Building a superpotential for a potential that changes its power in four dimensions, one function at a time

In the continuum in four dimensions, H = −∇² + V(r) (ħ = 1, mass ½), with V(r) = 0.5r³/(1 + r). Bound the lowest level E with ℓ = 0 and with ℓ = 2 by factorizing H. Errors are relative to the kinetic energy.

Bounds are rounded outwards (lower ones down, upper ones up). Errors come from the printed numbers, unless stated otherwise; those marked "under" are worst cases, rounded up.

For ℓ = 0 and any φ(r), let A = d/dr − 3/(2r) + φ. On reduced radial functions H = A†A + L, where L = V + φ′ + 3φ/r − φ², so E ≥ inf L (Barta), as A†A ≥ 0. If the solution of Au = 0 has a finite norm and energy, it gives the upper bound ⟨L⟩. Maximizing inf L is a convex problem. Of 33 candidate terms, each step adds the one that does best and can be rounded and proved in interval arithmetic, with near ties going to the shorter formula. A few of the others, picked by rank, are compared with it, using unrounded and uncertified optima. The tables give each step's bounds, L at a few radii, and the time to round and prove the lower bound. Errors are measured from the middle of the node count's interval.

1. Alone, r leaves an error of 3.1%. Using r/√(25 + r²) instead would make it 2.9 times as large, and using r/(25 + r²) instead would make it 4.8 times as large. With φ = 0.62r, L = 2.48 − 0.3844r² + 0.5r³/(1 + r) ≥ 2.274, tightest at r ≈ 1.9. Here u = r^(3/2) exp(−0.31r²).
2. Adding r/(4 + r²) removes 95% of the error. That gain would be 97% as large with r/√(4 + r²), under 1% with e^(−r) and under 1% with a constant. With φ = 0.656r − 0.2837r/(4 + r²), L = 2.624 − 0.430336r² + 0.5r³/(1 + r) − 1.1348/(4 + r²) + 0.3722144r²/(4 + r²) + 0.48691431r²/(4 + r²)² ≥ 2.3104, tightest at r ≈ 1.1 and 2.2. Here u = r^(3/2) (4 + r²)^(0.14185) exp(−0.328r²).
3. Adding r e^(−0.2r) removes 66% of the error. That gain would be 59% as large with r e^(−0.04r²), under 1% with e^(−r) and under 1% with a constant. With φ = 0.686r − 0.15r/(4 + r²) − 0.0688r e^(−0.2r), L = 2.744 − 0.470596r² − 0.2752e^(−0.2r) + 0.01376r e^(−0.2r) + 0.0943936r²e^(−0.2r) + 0.5r³/(1 + r) − 0.00473344r²e^(−0.4r) − 0.6/(4 + r²) + 0.2058r²/(4 + r²) − 0.02064r²e^(−0.2r)/(4 + r²) + 0.2775r²/(4 + r²)² ≥ 2.31157, tightest at r ≈ 1.3 and 2.6.
4. Adding r e^(−r²) removes 53% of the error. That gain would be 83% as large with r/√(1 + r²). With φ = 0.688r − 0.137r/(4 + r²) − 0.07424r e^(−0.2r) − 0.0015r e^(−r²), φ′ = 0.688 + 0.137(2 + r)(r − 2)/(4 + r²)² + 0.014848(r − 5)e^(−0.2r) + 0.0015(2r² − 1)e^(−r²) and L ≥ 2.31188, tightest at r ≈ 1.3 and 2.4.
5. Adding r/√(4 + r²) removes 43% of the error. That gain would be 81% as large with 1/r. With φ = 0.6905r − 0.099r/(4 + r²) − 0.061r e^(−0.2r) − 0.0037r e^(−r²) − 0.04552r/√(4 + r²), φ′ = 0.6905 + 0.099(2 + r)(r − 2)/(4 + r²)² + 0.0122(r − 5)e^(−0.2r) + 0.0037(2r² − 1)e^(−r²) − 0.18208/(4 + r²)^(3/2) and L ≥ 2.312, tightest at r ≈ 1.0 and 2.2.

A validated node count gives 2.31216007 < E < 2.31216008, with a kinetic energy near 1.24.
step | lower | error | upper | error | L(0.4) | L(1.1) | L(1.6) | L(2.3) | L(3) | time
1 | 2.274 | 3.1% | 2.31257 | 0.033% | 2.441 | 2.332 | 2.284 | 2.290 | 2.395 | 9 ms
2 | 2.3104 | 0.14% | 2.3121666 | 0.00053% | 2.3240 | 2.3105 | 2.3113 | 2.3106 | 2.3223 | 40 ms
3 | 2.31157 | 0.048% | 2.31216034 | 0.000021% | 2.32141 | 2.31191 | 2.31171 | 2.31172 | 2.31192 | 90 ms
4 | 2.31188 | 0.023% | 2.312160147 | 5.8×10⁻⁶% | 2.31751 | 2.31198 | 2.31195 | 2.31190 | 2.31223 | 0.2 s
5 | 2.312 | 0.013% | 2.312160098 | under 3×10⁻⁶% | 2.31600 | 2.31202 | 2.31212 | 2.31201 | 2.31209 | 0.2 s

Refitting without one term multiplies the final unrounded error by 160 (r), 1.7 (r/(4 + r²)), 1.8 (r e^(−0.2r)), 2.7 (r e^(−r²)) and 1.7 (r/√(4 + r²)). At step 5 the dual optimum (uncertified), the lowest-energy distribution that these terms can't rule out, puts probabilities 0.4424, 0.5521 and 0.0055 at r ≈ 1.06, 2.16 and 4.93. Its ⟨r⟩ ≈ 1.69 and ⟨V⟩ ≈ 1.06 compare with the true 1.69 and 1.07.

For ℓ = 2, L = V + φ′ + 7φ/r − φ².

1. Alone, r leaves an error of 1.2%. Using r/√(100 + r²) instead would make it 2.3 times as large, and using r/(100 + r²) instead would make it 3.5 times as large. With φ = 0.64r, L = 5.12 − 0.4096r² + 0.5r³/(1 + r) ≥ 4.791, tightest at r ≈ 2.5. Here u = r^(7/2) exp(−0.32r²).
2. Adding r/√(4 + r²) removes 98% of the error. That gain would be 88% as large with r/(4 + r²). With φ = 0.688r − 0.1559r/√(4 + r²), L = 5.504 − 0.473344r² − 1.2472/√(4 + r²) + 0.2145184r²/√(4 + r²) + 0.5r³/(1 + r) − 0.02430481r²/(4 + r²) + 0.1559r²/(4 + r²)^(3/2) ≥ 4.82156, tightest at r ≈ 1.7 and 3.0. Here u = r^(7/2) exp(0.1559√(4 + r²) − 0.344r²).
3. Adding r e^(−0.2r) removes 42% of the error. That gain would be 77% as large with r e^(−0.01r²). With φ = 0.691r − 0.115r/√(4 + r²) − 0.02591r e^(−0.2r), φ′ = 0.691 − 0.46/(4 + r²)^(3/2) + 0.005182(r − 5)e^(−0.2r) and L ≥ 4.82177, tightest at r ≈ 2.0 and 3.2.

A validated node count gives 4.82205790 < E < 4.82205791, with a kinetic energy near 2.57.
step | lower | error | upper | error | L(1) | L(1.8) | L(2.4) | L(3.1) | L(4) | time
1 | 4.791 | 1.2% | 4.82237 | 0.012% | 4.960 | 4.834 | 4.794 | 4.817 | 4.966 | 9 ms
2 | 4.82156 | 0.019% | 4.82205824 | 0.000013% | 4.82791 | 4.82164 | 4.82188 | 4.82162 | 4.82754 | 60 ms
3 | 4.82177 | 0.011% | 4.82205802 | 4.5×10⁻⁶% | 4.82902 | 4.82183 | 4.82189 | 4.82178 | 4.82304 | 0.1 s

At step 3 the dual optimum (uncertified), the lowest-energy distribution that these terms can't rule out, puts probabilities 0.638 and 0.362 at r ≈ 1.97 and 3.22. Its ⟨r⟩ ≈ 2.42 and ⟨V⟩ ≈ 2.25 compare with the true 2.42 and 2.26.

These factorizations alone put the excitation energy between 2.50960 and 2.51006.